Replacing the long-range repulsion in a C₁₂H₁₀ hydrocarbon with one square and one hexagon by a short-range lower bound

The molecule is C₁₂H₁₀, with the SMILES C=CC1=C2C(=C)C=C2C(=C)C=C1. Its 12 carbons, numbered in that order, have one π orbital each, and the 13 bonds are 1–2–3–4–5–6, 7–8–9–10, 11–12, 3–12, 4–8, 5–7 and 9–11. The Hamiltonian is H = −Σ tᵢⱼhᵢⱼ + U Σ nᵢ↑nᵢ↓ + Σ Vᵢⱼ(nᵢ − 1)(nⱼ − 1), where hᵢⱼ = Σσ (c†ᵢσ cⱼσ + h.c.) hops along a bond. The hopping tᵢⱼ is 2.6 eV on 1–2, 3–4, 5–6, 7–8, 9–10 and 11–12, and 2.2 eV on the other bonds, with U = 11.26 eV. The geometry is idealized as flat, with bonds of 1.4 Å, regular rings, radial bonds from the rings and 120° angles in the chains; 1–2–3–4 is trans. The last sum has each pair of atoms once. At r Å apart, Vᵢⱼ is Ohno's form U/√(1 + (Ur/14.4)²) rounded to 0.01 eV, which at the shortest distances gives 7.59 eV at 1.40 Å, 6.11 eV at 1.98 Å and 5.25 eV at 2.425 Å.

E₀ is the lowest energy of this finite Pariser–Parr–Pople model with 12 π electrons. How much of the repulsion can a short-range model keep, while staying below it as an operator?

Bounds are rounded outwards (lower ones down, upper ones up), and the uniform repulsion W is rounded down. Errors come from the printed numbers.

Up to one-body terms the repulsion is ½Σᵢⱼ Vᵢⱼnᵢnⱼ, with Vᵢᵢ = U. Some of its rows are:
atom 1: 11.26, 7.59, 5.25, 3.67, 2.93, 2.72, 2.47, 2.87, 2.77, 2.20, 3.28, 4.68
atom 2: 7.59, 11.26, 7.59, 5.25, 4.01, 3.62, 3.16, 3.67, 3.28, 2.51, 3.67, 5.25
atom 3: 5.25, 7.59, 11.26, 7.59, 4.81, 3.76, 4.01, 5.25, 4.68, 3.28, 5.25, 7.59
atom 4: 3.67, 5.25, 7.59, 11.26, 7.59, 4.99, 6.11, 7.59, 5.25, 3.67, 4.68, 5.25
atom 5: 2.93, 4.01, 4.81, 7.59, 11.26, 7.59, 7.59, 6.11, 4.01, 3.16, 3.37, 3.57
atom 6: 2.72, 3.62, 3.76, 4.99, 7.59, 11.26, 4.99, 3.98, 2.93, 2.44, 2.61, 2.84

Put xᵢ = nᵢ − 1, so that Σxᵢ = 0; all eigenvalues below are on such neutral vectors. If V − W is positive semidefinite on them, dropping ½x·(V − W)x can only lower the energy. This is Onsager's argument, and it leaves the repulsion W and a one-body potential. The simpler model's ground state, tried in the full H, also gives an upper bound. A uniform on-site W can be as large as V's least eigenvalue, 1.552 eV, whose charge pattern is (0.06, −0.15, 0.40, −0.47, 0.33, −0.09, −0.25, 0.42, −0.34, 0.09, 0.23, −0.25). With W = 1.55 eV, the dropped term's mean in H's numerical ground state is spread over V's eigenvectors as follows.

eigenvalue v | ⟨x²⟩ along it | ½(v − 1.55)⟨x²⟩
1.552 | 0.7313 | 0.001
2.167 | 0.6064 | 0.187
2.240 | 0.5819 | 0.201
3.241 | 0.5923 | 0.501
3.513 | 0.5486 | 0.538
4.287 | 0.4895 | 0.670
5.638 | 0.2869 | 0.586
7.684 | 0.1645 | 0.505
8.834 | 0.1721 | 0.627
15.873 | 0.0811 | 0.581
16.823 | 0.0840 | 0.641

A small semidefinite program then chooses, for each of three ranges, a W that is positive semidefinite on neutral vectors and makes that mean nearly least, and V − W ⪰ 0 is checked exactly after rounding. The longest-ranged W is not shown. The table has each entry where some W isn't 0.

atom or pair | V | W on-site | W up to one bond
1 | 11.26 | 4.36 | 5.72
2 | 11.26 | 2.06 | 4.26
3 | 11.26 | 0.61 | 4.11
4 | 11.26 | 1.88 | 3.12
5 | 11.26 | 0.15 | 3.13
6 | 11.26 | 5.47 | 5.79
7 | 11.26 | 2.84 | 4.66
8 | 11.26 | 1.23 | 3.65
9 | 11.26 | 0.15 | 3.69
10 | 11.26 | 5.71 | 4.99
11 | 11.26 | 3.20 | 4.50
12 | 11.26 | 1.39 | 4.66
1–2 | 7.59 | 0 | 1.62
2–3 | 7.59 | 0 | 1.20
3–4 | 7.59 | 0 | 1.06
3–12 | 7.59 | 0 | 1.35
4–5 | 7.59 | 0 | 0.64
4–8 | 7.59 | 0 | 0.74
5–6 | 7.59 | 0 | 1.23
5–7 | 7.59 | 0 | 0.75
7–8 | 7.59 | 0 | 1.21
8–9 | 7.59 | 0 | 1.19
9–10 | 7.59 | 0 | 1.02
9–11 | 7.59 | 0 | 1.07
11–12 | 7.59 | 0 | 1.63

Each interacting model's energy is certified by Barta's inequality in Lieb's cone of spin-reflection-positive states, in about 12 s. The best determinant found, which breaks spin symmetry with |n↑ − n↓| up to 0.46, gives −24.961 eV, which is 1.916 eV above the last row's upper bound. Errors are measured from that bound, as shares of this correlation energy.

W | largest eigenvalue of V − W | dropped term's mean in H's state | Σ⟨nᵢ↑nᵢ↓⟩ in the simpler model | E₀ ≥ | E₀ ≤ | lower bound's error
none (Hartree) | 16.82 | 8.400 | 3.00 | −37.243 | −24.564 | 541%
uniform on-site | 15.27 | 5.038 | 2.67 | −32.846 | −25.677 | 312%
on-site | 14.59 | 3.437 | 2.44 | −30.918 | −26.094 | 211%
up to one bond | 10.32 | 1.644 | 2.33 | −28.693 | −26.667 | 95%
up to two bonds | 5.99 | 0.708 | 2.23 | −27.628 | −26.831 | 39%
all of V | 0.00 | 0.000 | 2.17 | −26.878 | −26.877 | –

Cutting V off in the fluctuations x, while keeping the one-body potential, isn't safe. Taking U alone or U and the bonds' Vᵢⱼ as W leaves least eigenvalues of −9.71 and −11.03 eV in V − W, and gives energies of about −15.714 and −41.236 eV, the first of which is above E₀.